Boundary terms in a cluster bound for the ionic t–V model on the comb at n = 3/4

Spinless fermions move on an infinite one-dimensional lattice with sites A, B, C and D in each cell. Each cell's bonds, with the far end's cell offset in brackets, are of three types:
  α (backbone): A–C, C–A(1), with t = 1
  β (teeth): A–B, with t = 1.5
  γ (teeth): C–D, with t = 1.5
Coordination numbers are 3 for A and C, and 1 for B and D.

  H = Σ_bonds [−t T_ij + V n_i n_j] + Σ_sites ε n_i,

with T_ij = c†_i c_j + h.c. and n_i = c†_i c_i. Here V = 2; ε = 1 on A and D; ε = −1 on B and C. There are n = 3/4 fermions per site, or 3 per cell, and e is the ground-state energy per site.

Take the cluster A0 C0 D0 A1 B1 C1 D1 A2, with sites numbered 1 to 8 in that order. Sites are named by position, so B1 is site B of cell 1. Which equalities between the means of equivalent operators raise its lower bound on e most, starting from equal weights?

Bounds are rounded outwards (lower ones down, upper ones up). Gaps and percentages come from the printed numbers.

Averaging a ground state over the lattice's symmetries keeps its energy and gives equivalent terms equal means. So if a cluster operator h has the same total coefficient, for each type of term, as one cell of H − μ Σ n_i, then 4e − 3μ = ⟨h⟩, which is at least the lowest level λ of h over all sectors of particle number. Each bound has its own best μ, and a cluster's means refer to a mixture of the lowest states of h with the right density. The cluster has the bonds α 12 24 46 68, β 45, γ 23 67. Equal weights give
  h = −0.5(T_12 + T_24 + T_46 + T_68) − 1.5 T_45 − 0.75(T_23 + T_67) + (n_1 n_2 + n_2 n_3 + n_2 n_4 + n_4 n_6 + n_6 n_7 + n_6 n_8) + 2 n_4 n_5 + (1/3)(n_1 + n_4 + n_8) − n_5 − 0.5(n_2 + n_6) + 0.5(n_3 + n_7) − μ[(1/3)(n_1 + n_4 + n_8) + n_5 + 0.5(n_2 + n_3 + n_6 + n_7)],
and e ≥ −0.07185 at μ ≈ 5.02. The largest sector has 70 states. Some of the means that should agree are (uncertified)
  n_1 0.652, n_4 0.093;
  T_12 0.618, T_24 0.245;
  n_1 n_2 0.362, n_2 n_4 0.045.

Upper bounds come from trial states. Uncorrelated sites, filled at random so as to minimize just the on-site terms, have energy 0.75. A Hartree–Fock state with about equal densities on equivalent sites gives e ≤ 0.05171. A matrix-product state of bond dimension 16 gives e ≤ 0.05065. A gap is the distance from a lower bound to 0.05065, relative to the energy 0.75 − 0.05065 = 0.69935 gained over the uncorrelated sites.

If operators F and G are equivalent in the lattice, a multiple of F − G may be added to h, and the best one forces ⟨F⟩ = ⟨G⟩. Below, operators are averaged over the permutations generated by (1 8)(2 6)(3 7). For the five types of operator whose means disagree most, among simple ones on up to three orbitals, imposing just the most violated relation gives
  n_1 − n_4, with mean 0.559: e ≥ 0.04242;
  n_1 n_3 − n_3 n_4, with mean 0.446: e ≥ 0.03692;
  n_3 T_12 − n_3 T_24, with mean 0.395: e ≥ −0.03267;
  T_34 − T_13, with mean 0.388: e ≥ −0.03384;
  T_12 − T_24, with mean 0.373: e ≥ −0.04112.
Each step below makes such trials and keeps the best, reoptimizing all coefficients. An arrow is a translation, and ~ another symmetry.
step | F | G | their sites | ⟨F⟩, ⟨G⟩ before | both after | lower bound | its rise as a share of the starting gap
1 | n_1 | n_4 | A0 → A1 | 0.652, 0.093 | 0.180 | 0.04242 | 93%
2 | n_2 n_3 n_4 | n_1 n_2 n_3 | C0 D0 A1 ~ A0 C0 D0 | 0.109, 0.077 | 0.091 | 0.04769 | 4.3%
3 | n_4 T_12 | n_1 T_24 | A1 A0 C0 ~ A0 C0 A1 | 0.076, 0.067 | 0.071 | 0.04805 | 0.3%
4 | n_1 T_34 | n_4 T_13 | A0 D0 A1 ~ A1 A0 D0 | −0.017, −0.024 | −0.020 | 0.04815 | 0.1%
5 | T_12 | T_24 | A0 C0 ~ C0 A1 | 0.411, 0.406 | 0.408 | 0.04823 | 0.1%
6 | T_34 | T_13 | D0 A1 ~ A0 D0 | −0.123, −0.135 | −0.128 | 0.04847 | 0.2%

Steps 2, 3, 4 and 6 bring in operators that h did not contain. Rounded to three decimals, the final certificate, at μ = 5.562, adds to h
  1.126(n_1 − n_4) + 0.096(n_2 n_3 n_4 − n_1 n_2 n_3) − 0.176(n_4 T_12 − n_1 T_24) − 0.039(n_1 T_34 − n_4 T_13) + 0.464(T_12 − T_24) + 0.139(T_34 − T_13).
With 0, 1, 2, … fermions the lowest levels are about 0.00, −7.10, −10.91, −14.54, −15.60, −16.492, −16.492, −16.42, −14.25. The proved minimum gives e ≥ [−16.49221 + 5.562 × 3]/4 ≥ 0.04844. A separate certificate, not shown, has less rounded coefficients, and its own minimum over all particle numbers gives 0.04847.

Optimizing the weights of H's terms imposes 3 relations and gives 0.04710. Whole families add to that:
family | more relations | lower bound | share of that gap closed
+ n_k T_ij | 5 | 0.04847 | 39%
+ T_ij | 1 | 0.04843 | 37%
+ n_k n_i n_j | 1 | 0.04826 | 33%
+ n_i n_j | 1 | 0.04825 | 32%
+ the families on up to two orbitals together | 2 | 0.04844 | 38%
+ the families on up to three orbitals together | 8 | 0.04847 | 39%
The single families' largest mismatches at the optimized weights are n_2 T_34 −0.103 against n_2 T_13 −0.174; T_34 −0.100 against T_13 −0.177; n_2 n_3 n_4 0.094 against n_1 n_2 n_3 0.089; n_3 n_4 0.160 against n_1 n_3 0.154.
The last row took <0.1 s from a warm start, and the six chosen relations reach 100% of its gain over their starting point.

Result: 0.04847 ≤ e ≤ 0.05065, a gap of 0.31%. The lower bound comes from the separate certificate for step 6.